Pairing of 5 active electrons in levels of a ring: quasi-spin bounds

Above two frozen levels, the model keeps four levels (m=±2, m=±3, m=±4, m=±5) at ε = 0, 5, 12, 21 (in model units), with room for 2, 2, 2, 2 time-reversed pairs. Of the 5 electrons, one in m=±3 stays unpaired (seniority 1), and its fixed energy 5 is left out. With p_j pairs in level j, and S₊ = Σ S_j₊ creating a pair in any state,
H = 10 p₂ + 24 p₃ + 42 p₄ − G S₊S₋, G = 15.
Bound the lowest energy E in this sector.

Bounds are rounded outwards (lower ones down, upper ones up), and the terms that go into them to the safe side. Gaps come from the printed numbers, unless stated otherwise.

Blocking leaves Ω = 2, 1, 2, 2 places for 2 pairs. The levels are quasi-spins 1, 1/2, 1, 1, with S_j₊S_j₋ = p_j(Ω_j − p_j + 1). The Fermi sea p = (2, 0, 0, 0) gives E ≤ 0 − 15·(2·1) = −30. The total quasi-spin is ≤ 7/2, so its Casimir gives S₊S₋ ≤ 2·6 = 12 and E ≥ 0 − 15·12 = −180. The state φ that attains 12 fills each level to 2/7, and has energy (2/7)·142 − 180 ≤ −139.4.

Pair vibrations (RPA). Close the lowest level, with two pairs and energy 0. Let b = S_j₋/√Ω_j above and S_j₊/√Ω_j below. Then b†b is at most the number of excitations and [b, b†] ≤ 1, so Bogoliubov's sum of squares for true bosons, if stable, still bounds H from below. Give the bosons the coupling 1.3, and bound the other 13.7 of G by the Casimir. The modes solve
2/z + 1/(10 − z) + 2/(24 − z) + 2/(42 − z) = 1/1.3.
At z = 4.75 the left side is at most 0.4211 + 0.1905 + 0.1039 + 0.0537 < 1/1.3, so this chemical potential is stable, and the root below that is ≤ 4.75. Its shift from the closed level gives the zero-point energy, so E ≥ 0 − (4.75 − 0) − 13.7·12 ≥ −169.2.

Schur complement. The state φ draws 2 of 7 places without replacement, so its energy variance is (2·5/6)·[4780/7 − (142/7)²] ≤ 452.25. Orthogonal to φ the quasi-spin is ≤ 5/2, so S₊S₋ ≤ 1·5 and H ≥ 0 − 15·5 = −75. With φ's energy rounded down, the lower root of (−139.43 − E)(−75 − E) = 452.25 gives E ≥ −145.82.

Two-level pieces. Write H as a sum of three pieces, each with one step of the spectrum and a share of G, so that E is at least the sum of their minima. With q pairs above level k, a piece is tridiagonal in q, for two quasi-spins that Perron–Frobenius makes maximal.
k | piece | quasi-spins | q | lowest ≥
1 | 10 q − 3.9 S₊S₋ | 1, 5/2 | 0 to 2 | −33.87
2 | 14 q − 5.55 S₊S₋ | 3/2, 2 | 0 to 2 | −52.71
3 | 18 q − 5.55 S₊S₋ | 5/2, 1 | 0 to 2 | −58.79
Piece 1 has diagonal (−7.8, −17.3, −11.2) and off-diagonal −3.9·(√10, 4). Shifted by 33.87, its pivots are 26.1, 10.7, 0.0017 > 0.
Piece 2 has diagonal (−22.2, −24.85, −5.3) and off-diagonal −5.55·(4, √18). Shifted by 52.71, its pivots are 30.5, 11.7, 0.048 > 0.
Piece 3 has diagonal (−44.4, −20.85, 24.9) and off-diagonal −5.55·(4, √10). Shifted by 58.79, its pivots are 14.4, 3.69, 0.24 > 0.
Summing all three, E ≥ −145.37.

Barta. No off-diagonal element of H is positive, so E is at least the least local energy Hψ/ψ of any ψ > 0. With the amplitude Π x_j^p_j on each placement of the 2 pairs, Hψ/ψ = Σ 2ε_j p_j − G[2 + (Σ p_j/x_j)(Σ (Ω_j − p_j) x_j)]. For x = 1, 0.895, 0.784, 0.675, the five lowest of the 9 fillings p and the highest are
(0, 0, 2, 0): 48 − 15·(2 + 2.55103·4.245) ≥ −144.44
(1, 1, 0, 0): 10 − 15·(2 + 2.1174·3.918) ≥ −144.44
(2, 0, 0, 0): 0 − 15·(2 + 2·3.813) ≥ −144.39
(0, 1, 1, 0): 34 − 15·(2 + 2.39283·4.134) ≥ −144.38
(0, 0, 0, 2): 84 − 15·(2 + 2.963·4.463) ≥ −144.36
(1, 0, 0, 1): 42 − 15·(2 + 2.4815·4.138) ≥ −142.03
So E ≥ −144.44.

The projected BCS state (S₁₊ + 0.9 S₂₊ + 0.79 S₃₊ + 0.67 S₄₊)²|blocked⟩/2! has a squared norm of about 10.4, the t² coefficient of (1 + t)² (1 + 0.81 t) (1 + 0.6241 t)² (1 + 0.4489 t)². It has ⟨p⟩ ≈ 0.764, 0.324, 0.522, 0.391 and, from unrounded values, Σ 2ε_j⟨p_j⟩ ≤ 32.1664 and ⟨S₊S₋⟩ ≥ 11.722212, so E ≤ 32.1664 − 15·11.722212 ≤ −143.666. Barta's least and greatest local energies Hψ/ψ for a converged ψ > 0 (9 components, 10 ms) give −143.671 ≤ E ≤ −143.670, with ⟨p⟩ ≈ 0.764, 0.325, 0.518, 0.393. That upper bound is a gain of 113.67 on the sea, of which this projected state misses 0.0035%.

The column G = 15 gives the gap from each lower bound above to −143.670, as a share of that gain. The other two use their own gains, and retuned, unrounded bounds.
method | G = 3.75 | G = 15 | G = 60 | time
Casimir | 209% | 32% | 7.0% | <1 ms
bosons | 76% | 22% | 5.1% | 80 ms
Schur | 118% | 1.9% | 0.020% | <1 ms
two-level pieces | 30% | 1.5% | 0.079% | 20 ms
Barta | 13% | 0.68% | 0.036% | 10 ms